Weighted clusters for the spin-1 bilinear-biquadratic model on a four-coordinated trigonal net, J = (1, 0.8, 0.5), b = −0.5

Spins 1 sit on an infinite four-coordinated trigonal net. Its 3D cell has twelve sites (A1 to A12), and A11(1,1,−1) is A11 shifted by (1,1,−1) cells. Each cell's 24 bonds form three symmetry classes:
class 1, J₁ = 1: A1–A4, A1–A8, A2–A3, A2–A12, A3–A5, A4–A6, A5–A9, A6–A7, A7–A10, A8–A10, A9–A11, A11–A12 (making hexagons)
class 2, J₂ = 0.8: A1–A11(1,1,−1), A2–A6(0,1,1), A3–A7(1,1,0), A4–A12(1,0,0), A5–A10(1,0,1), A8–A9(0,1,0) (making dimers)
class 3, J₃ = 0.5: A1–A2, A3–A4(0,0,1), A5–A6, A7–A9(0,0,−1), A8–A12(0,0,−1), A10–A11 (making dimers)
H = Σ J [Sᵢ·Sⱼ + b (Sᵢ·Sⱼ)²] counts each bond once, with b = −0.5 and ħ = 1. Bound the ground-state energy per site, e.

Bounds are rounded outwards (lower ones down, upper ones up). Gaps and percentages come from the printed numbers.

Let c₁, c₂, c₃ be the means of ⟨S·S⟩ over each class and q₁, q₂, q₃ those of ⟨(S·S)²⟩ over each class. Then e = c₁ + 0.4 c₂ + 0.25 c₃ − 0.5 q₁ − 0.2 q₂ − 0.125 q₃. One bond has S·S = −2, −1, 1 at total spin 0, 1, 2, with levels −4, −1.5, 0.5 in class 1; −3.2, −1.2, 0.4 in class 2; −2, −0.75, 0.25 in class 3. Term by term, e ≥ −4 − (1/2) × 3.2 − (1/2) × 2 = −6.6000.

Any state bounds e from above. These repeat a unit along the given cell vectors, perhaps with commuting or disjoint gates on top, so that interval arithmetic can evaluate them on the infinite lattice.
optimized unit | repeated by | e ≤
twelve unentangled spins | (1,0,0) (0,1,0) (0,0,1) | −3.3 + 10⁻⁶
two 6-site clusters | (1,0,0) (0,1,0) (0,0,1) | −3.6255
four 6-site clusters joined by twelve 2-site gates | (1,2,0) (1,0,0) (0,0,1) | −3.7112

For Anderson's cluster bound, spread one cell's total couplings, 12 for c₁, 4.8 for c₂, 3 for c₃, −6 for q₁, −2.4 for q₂ and −1.5 for q₃, over the matching terms in a cluster, to make an operator W. Averaged over its symmetry copies, ⟨W⟩ = 12e in the ground state, so e ≥ λ/12 for its lowest eigenvalue λ. The weights can be tuned, and other terms added with weights that cancel over equivalent places, since neither changes that average. These are five of 38 clusters tried with tuned weights, each the best trade-off of bound and simplicity in its size range, except IV, picked as a weaker contrast:
I, A1 with its four neighbours: A1, A8, A2, A4, A11(1,1,−1)
II, A1 with its four neighbours and one further site: A1, A8, A2, A4, A11(1,1,−1), A10
III, a class-2 bond with its six neighbours: A1, A11(1,1,−1), A4, A9(1,1,−1), A8, A12(1,1,−1), A2, A10(1,1,−1)
IV, a hexagon with two of its twelve neighbours: A1, A2, A6(0,1,1), A7(0,1,1), A9(0,1,0), A8, A12, A5(0,1,0)
V, a hexagon with four of its twelve neighbours: A1, A2, A6(0,1,1), A7(0,1,1), A9(0,1,0), A8, A12, A5(0,1,0), A3, A11(0,1,0)

The table has certified lower bounds on e, with the number of free weights in brackets. The gap is from a row's best bound to the best trial state's energy, relative to 2.6112, that state's depth below the infinite-temperature energy −1.1.
cluster | sites | bonds by class | equal weights | tuned weights | added pair terms | added four-site terms | gap | seconds
I | 5 | 2+1+1 | −4.0509 | −4.0509 (2) | none free | none free | 13% | <0.1
II | 6 | 3+1+1 | −4.2827 | −4.0391 (4) | −4.0358 (6) | none free | 12% | 0.3
III | 8 | 4+1+2 | −4.0332 | −4.0332 (2) | none free | none free | 12% | 0.4
IV | 8 | 4+2+2 | −4.6739 | −4.6736 (2) | −4.6716 (4) | none free | 37% | 0.5
V | 10 | 6+2+2 | −4.1475 | −4.0397 (4) | −4.0164 (8) | not run | 12% | 30
On V, tuned weights close 25% of the gap from −4.1475 and added pair terms 5.3%. The 6 sites of II beat the 8 of IV by 0.6358.

Number the sites of II from 1 to 6. Each row's terms share its weight evenly.
for | terms | equal weight | mean in a ground state of that W | tuned weight
c₁ | 1–2 | 4 | −0.748 | 7.12
c₁ | 1–4 | 4 | −1.257 | 5.64
c₁ | 2–6 | 4 | −1.863 | −0.76
c₂ | 1–5 | 4.8 | −1.438 | 4.8
c₃ | 1–3 | 3 | −1.065 | 3
q₁ | 1–2 | −2 | 1.894 | −2.1
q₁ | 1–4 | −2 | 2.457 | −2.7
q₁ | 2–6 | −2 | 3.631 | −1.2
q₂ | 1–5 | −2.4 | 2.744 | −2.4
q₃ | 1–3 | −1.5 | 2.184 | −1.5
Equal weights let c₁ be −1.863 on 2–6 but −0.748 on the equivalent 1–2. Tuning gives these two terms the weights −0.76 and 7.1, and both means become −1.315 in a mixture of the tuned W's lowest states. For total Sᶻ = 2, 3, 4, 5, 6, W's lowest levels are −48.4703, −48.4703, −48.4703, −16.2447, 9.9000, and no other sector goes below the least of them. With these rounded weights, interval Cholesky factorization proves W ≥ −48.4704, so e ≥ −4.0392. The table's −4.0391 comes from a separate certificate, with the weights tuned to seven decimals.

That optimum still tells apart operators that the lattice makes equivalent. Added terms equalize the set below, the best of up to four tried, using one of the two further free weights.
added terms | mean beforehand | weight
S·S on 1–6 | 0.949 | −3.9
S·S on 2–4 | 0.968 | 3.9
The ten earlier weights are now 7, 6.1, −1.1, 4.8, 3, −2.2, −2.7, −1.1, −2.4, −1.5. With this rounding, W ≥ −48.4372, so e ≥ −4.0365, a gain of 0.0027. The table's −4.0358 comes from a separate certificate, with all six free weights tuned to seven decimals.

The best lower bound is the table's entry for V with added pair terms, whose certificate isn't printed. So −4.0164 ≤ e ≤ −3.7112, which is 0.4112 to 0.7164 below the unentangled state's −3.3. Diagonalizing 12 sites with periods (1,0,0) (0,1,0) (0,0,1) gives an uncertified −3.9166.
uncertified mean | optimum of cluster V | best trial state | difference × coefficient in e
c₁ | −1.3501 | −1.2331 | 0.1170
c₂ | −1.1401 | −1.0919 | 0.0193
c₃ | −0.9327 | −0.7887 | 0.0360
q₁ | 2.5494 | 2.3647 | 0.0924
q₂ | 2.2618 | 2.1739 | 0.0176
q₃ | 2.0005 | 1.8169 | 0.0230
The last column adds up to 0.3053, which differs from cluster V's gap of 0.3052 owing to rounding.

Retuning cluster III, without added terms, at other values of b gives these bounds, beside some of its uncertified means:
b | e ≥ | q₁ | q₂ | q₃
−1.1 | −6.4451 | 2.60 | 2.34 | 2.09
−0.9 | −5.6357 | 2.58 | 2.33 | 2.09
−0.7 | −4.8313 | 2.55 | 2.33 | 2.10
−0.3 | −3.2436 | 2.48 | 2.30 | 2.09
−0.1 | −2.4658 | 2.42 | 2.27 | 2.09
0.3 | −0.9668 | 2.25 | 2.14 | 2.05
Used as a trial state at another b, the original ground state has energy e + (q₁ + 0.4 q₂ + 0.25 q₃)(b + 0.5), which can't be below that row's bound. Since e ≤ −3.7112, b = 0.3 gives q₁ + 0.4 q₂ + 0.25 q₃ ≥ (−0.9668 + 3.7112)/0.8 ≥ 3.430 and b = −1.1 gives q₁ + 0.4 q₂ + 0.25 q₃ ≤ (−6.4451 + 3.7112)/(−0.6) ≤ 4.557.